Bounds on the spread of a 2π hole in chlorine monofluoride

Chlorine monofluoride, ClF, has a bond of 1.64 Å, with z pointing from Cl to F. Ĥ is the Coulomb Hamiltonian of 10 electrons (16 more are frozen) in 8 orbitals: 2π⁴ 7σ² 3π⁴ of Hartree–Fock (RHF) in cc-pVTZ, and the span of their 3 most occupied MP2 natural virtuals. Its rounded integrals define a finite-basis problem, not the continuum one. Energies are in eV, with totals counted from E(RHF) = −558.900 Eh. The Fock levels are 2π −19.60 (87% on F), 7σ −18.88 (60% on F), 3π −13.42 (87% on Cl), 8σ 6.93 (64% on Cl) and 4π 28.77. Percentages are uncertified weights of orbitals on atoms and, below, of vectors in excitations i → a of the RHF determinant (only the largest are listed).

ψ is the lowest of 326 ¹A₁ states (in C₂v). An electron is suddenly removed from 2π. Bound the probability F(t) that the ion is left less than t above ψ, from k Lanczos steps on the normalized hole state. Their diagonal and off-diagonal elements a_k and b_k are fixed by its first 2k energy moments (ψ comes from an untimed, verified diagonalization). Bounds are rounded outwards. Widths are taken from the printed bounds; other table entries, intermediate steps and diagnostics use unrounded values.

The 2π spin orbital has occupation 0.9948, and its hole spreads over 602 ²B₂ states with mean a₁ = 20.224, against Koopmans' 19.60. The variance, b₁² = 10.469², is 33% 2π² → 4π, 29% 2π 7σ → 8σ and 22% 2π 3π → 4π. By Cantelli, F(8) ≤ 10.469²/(10.469² + 12.224²) ≈ 0.424 and F(44) ≥ 23.776²/(10.469² + 23.776²) ≈ 0.837.

With a₂ = 60.602 and b₂ = 21.392, the orthonormal polynomials at t = 26 are p₁ = 5.776/10.469 = 0.5517 and p₂ = (−34.602×0.5517 − 10.469)/21.392 = −1.3818. So a line at 26 can hold at most 1/(1 + 0.5517² + 1.3818²) ≈ 0.312. It does so when the Lanczos matrix is extended to 3×3 with the diagonal element 26 − 21.392×0.5517/(−1.3818) ≈ 34.5, which gives the rounded weights 0.6605 at 15.2, 0.3112 at 26 and 0.0283 at 74.2. By the Chebyshev–Markov–Stieltjes inequalities, its weight below t, without and with that line, encloses the true one: F(26) is in [0.660, 0.972]. No gap is needed.

The chain goes on with (a, b) = (85.9, 36.6), (97.4, 47.4), …, and 32 steps take 11 ms. The table bounds F(t), and its last row the most that any cell of a fine partition of the energy axis can hold:
t | k = 1 | k = 2 | k = 4 | k = 8 | k = 16 | k = 32
8 | [0, 0.424] | [0, 0.125] | [0, 0.015] | [0, 0.002] | [0, 0.001] | [0, 0.001]
14 | [0, 0.739] | [0, 0.500] | [0, 0.169] | [0, 0.041] | [0.014, 0.016] | [0.015, 0.016]
17 | [0, 0.914] | [0, 0.898] | [0, 0.892] | [0.001, 0.886] | [0.015, 0.366] | [0.015, 0.016]
20 | [0, 1] | [0.133, 0.966] | [0.579, 0.929] | [0.762, 0.906] | [0.888, 0.890] | [0.889, 0.890]
23 | [0.065, 1] | [0.464, 0.970] | [0.784, 0.933] | [0.839, 0.915] | [0.889, 0.891] | [0.889, 0.890]
26 | [0.233, 1] | [0.660, 0.972] | [0.841, 0.938] | [0.862, 0.924] | [0.889, 0.892] | [0.890, 0.891]
32 | [0.558, 1] | [0.816, 0.977] | [0.878, 0.951] | [0.885, 0.944] | [0.891, 0.928] | [0.911, 0.915]
44 | [0.837, 1] | [0.899, 0.989] | [0.905, 0.983] | [0.923, 0.969] | [0.942, 0.956] | [0.945, 0.949]
any one line | ≤ 1 | ≤ 0.96 | ≤ 0.92 | ≤ 0.89 | ≤ 0.88 | ≤ 0.88

Diagonalization (uncertified) finds the main lines 0.87 at 17.09 (87% 2π hole), 0.021 at 30.94 (74% 7σ 3π → 8σ), 0.030 at 35.31 (63% 2π 7σ → 8σ) and 0.021 at 60.76 (60% 2π² → 4π). By k = 32, at least 12% of the 2π hole is provably outside its strongest line.

For each hole, the same bounds on F at a window's two ends bound the weight in it:
hole | occupation | a₁ | b₁ | k | heaviest Ritz line | window | weight in it
2π | 0.995 | 20.22 | 10.47 | 32 | 0.874 at 17.09 | 15 to 19 | [0.874, 0.875]
7σ | 0.979 | 20.09 | 6.57 | 32 | 0.956 at 18.94 | 17 to 21 | [0.958, 0.959]
3π | 0.997 | 13.56 | 4.92 | 32 | 0.956 at 12.83 | 11 to 15 | [0.955, 0.956]